One electron on the bare nuclei of butane

The 14 nuclei of C₄H₁₀ are fixed by this idealized Z-matrix, in bohr and degrees:
C1
C2 C1 2.85
C3 C2 2.9 C1 111
C4 C3 2.85 C2 111 C1 180
H5 C1 2.05 C2 111 C3 −60
H6 C1 2.05 C2 110 C3 180
H7 C1 2.05 C2 111 C3 60
H8 C2 2.05 C1 109 H5 180
H9 C2 2.05 C1 109 H5 60
H10 C3 2.05 C2 110 C1 60
H11 C3 2.05 C2 110 C1 −60
H12 C4 2.05 C3 110 C2 180
H13 C4 2.05 C3 111 C2 60
H14 C4 2.05 C3 111 C2 −60
One nonrelativistic electron in ℝ³ has H = −½Δ − Σ Zᵢ/rᵢ in atomic units. We enclose the deepest levels of this ion, C₄H₁₀³³⁺.

Bounds are rounded outwards (lower ones down, upper ones up). Percentages come from the printed numbers.

Near a nucleus Z, the other 13 attract by Φ + U₁ + U₂ + …, where the multipole Uₗ has the angular mean square (Mₗrˡ)²/(2l+1), so M₁ is the field. Its 1s level should be near e = −Z²/2 − Φ. Distances are shown rounded, but all sums use them unrounded.
C1: Φ = 6/2.85 + 6/4.74 + 6/7.26 + 3×1/2.05 + 2×1/4.02 + 2×1/5.20 + 1/8.77 + 2×1/7.85 ≈ 6.912, so e ≈ −24.912. The fields, 0.74 from C2, 0.27 from C3, 0.24 from H5, 0.24 from H6 and 9 more, combine to M₁ = 1.03; M₂ = 0.225 and M₃ = 0.199.
C2: Φ = 6/2.85 + 6/2.9 + 6/4.74 + 2×1/4.06 + 1/4.04 + 2×1/2.05 + 2×1/4.08 + 1/6.52 + 2×1/5.21 ≈ 8.182, so e ≈ −26.182. The fields, 0.74 from C1, 0.71 from C3, 0.27 from C4, 0.24 from H8 and 9 more, combine to M₁ = 0.764; M₂ = 0.250 and M₃ = 0.221.
C3: Φ = 6/4.74 + 6/2.9 + 6/2.85 + 2×1/5.21 + 1/6.52 + 4×1/4.06 + 2×1/2.05 + 1/4.04 ≈ 8.185, so e ≈ −26.185. The fields, 0.74 from C4, 0.71 from C2, 0.27 from C1, 0.24 from H10 and 9 more, combine to M₁ = 0.759; M₂ = 0.251 and M₃ = 0.221.
C4: Φ = 6/7.26 + 6/4.74 + 6/2.85 + 2×1/7.85 + 1/8.77 + 2×1/5.17 + 2×1/4.002 + 3×1/2.05 ≈ 6.916, so e ≈ −24.916. The fields, 0.74 from C3, 0.27 from C2, 0.24 from H12, 0.24 from H13 and 9 more, combine to M₁ = 1.04; M₂ = 0.225 and M₃ = 0.199.

Cutting space into disjoint balls and their exterior, with Neumann conditions, lowers every level. For a nucleus alone in a ball of radius d, the slopes of hydrogen's regular s and p solutions at Zd give floors, in units of Z²: C (d = 0.9) has its first two levels above −0.504×36 and −0.183×36; H (d = 0.6) has no level under −2.557. In C3's ball the others attract by at most Σ Z/(distance − 0.9) ≈ 6/3.84 + 6/2 + 6/1.95 + 2×1/4.31 + 1/5.62 + 4×1/3.16 + 2×1/1.15 + 1/3.14, which rounds up to 11.7. The exterior's potential is harmonic, so it is lowest on some ball's surface. For each ball, here are that attraction, the floors under its first two levels, and the floor under the potential on its surface.
ball | others | first | second | surface
C1, C4 | 9.8 | −28.0 | −16.4 | −16.5
C2 | 11.6 | −29.8 | −18.2 | −18.3
C3 | 11.7 | −29.9 | −18.3 | −18.4
H8 (the worst H) | 11.1 | −13.7 | – | −12.8
So at most 4 levels lie under ρ = −18.4, set by C3's surface, and the ground energy is at least −29.9, against −578 for the united atom.

With that count, Temple's lower bound lies about σ²/(−18.4 − e) under the energy of a trial function with variance σ². A plain 1s has σ² ≈ M₁²/Z² + 9M₂²/2Z⁴ + 45M₃²/Z⁶. The factor 1 + Σ Uₗ(1/(lZ²) + r/((l+1)Z)), over l ≤ L, cancels those multipoles and gains about 9M₁²/4Z⁴ + 15M₂²/2Z⁶ + 525M₃²/8Z⁸.
C1: σ² ≈ 1.03²/36 + 0.225²/288 + 0.199²/1037 ≈ 0.030, and with every remainder bounded it is at most 0.031, costing 0.031/6.51 = 0.0048. Polarizing gains 0.0018 + 8.1×10⁻⁶ + 1.5×10⁻⁶, and leaves σ² ≤ 0.00038, 9.6×10⁻⁵, 4.6×10⁻⁵ for L = 1, 2, 3.
C2: σ² ≈ 0.764²/36 + 0.250²/288 + 0.221²/1037 ≈ 0.016, and with every remainder bounded it is at most 0.017, costing 0.017/7.78 = 0.0022. Polarizing gains 0.0010 + 1.0×10⁻⁵ + 1.9×10⁻⁶, and leaves σ² ≤ 0.00031, 7.8×10⁻⁵, 1.7×10⁻⁵ for L = 1, 2, 3.
C3: σ² ≈ 0.759²/36 + 0.251²/288 + 0.221²/1037 ≈ 0.016, and with every remainder bounded it is at most 0.017, costing 0.017/7.79 = 0.0022. Polarizing gains 0.0010 + 1.0×10⁻⁵ + 1.9×10⁻⁶, and leaves σ² ≤ 0.00031, 7.7×10⁻⁵, 1.7×10⁻⁵ for L = 1, 2, 3.
C4: σ² ≈ 1.04²/36 + 0.225²/288 + 0.199²/1037 ≈ 0.030, and with every remainder bounded it is at most 0.031, costing 0.031/6.52 = 0.0048. Polarizing gains 0.0019 + 8.1×10⁻⁶ + 1.5×10⁻⁶, and leaves σ² ≤ 0.00038, 9.6×10⁻⁵, 4.6×10⁻⁵ for L = 1, 2, 3.

Lehmann's method treats the 4 functions together: if (H−λ)(H−ρ) is negative on the span of m of them, m levels lie between λ and ρ. Terms between sites are bounded by Cauchy–Schwarz. This and Ritz's upper bounds take 0.6 s of interval arithmetic. The table has each level's enclosure without polarization, its widths before rounding as L grows, and the best enclosure.
level | near | L=0 | widths at L=1, 2, 3 | best | width/Φ
1 | C3 | [−26.1875, −26.1853] | 7×10⁻⁵, 4×10⁻⁵, 4×10⁻⁵ | [−26.18637, −26.18631] | 0.0007%
2 | C2 | [−26.1845, −26.1822] | 7×10⁻⁵, 4×10⁻⁵, 4×10⁻⁵ | [−26.18329, −26.18324] | 0.0006%
3 | C4 | [−24.9211, −24.9163] | 6×10⁻⁵, 1×10⁻⁵, 7×10⁻⁶ | [−24.918261, −24.918253] | 0.0001%
4 | C1 | [−24.9171, −24.9123] | 6×10⁻⁵, 1×10⁻⁵, 7×10⁻⁶ | [−24.914259, −24.914251] | 0.0001%

Only the rounding of the Z-matrix makes Φ differ within {C1, C4} and {C2, C3}, which symmetry would make equivalent. The C levels spread over at least 1.27, from C3 up to C1. To more digits C4's e is in [−24.9163759, −24.9163758], so level 3 lies between 0.00187 and 0.00189 below it. The balls' −29.9 was 14% too low.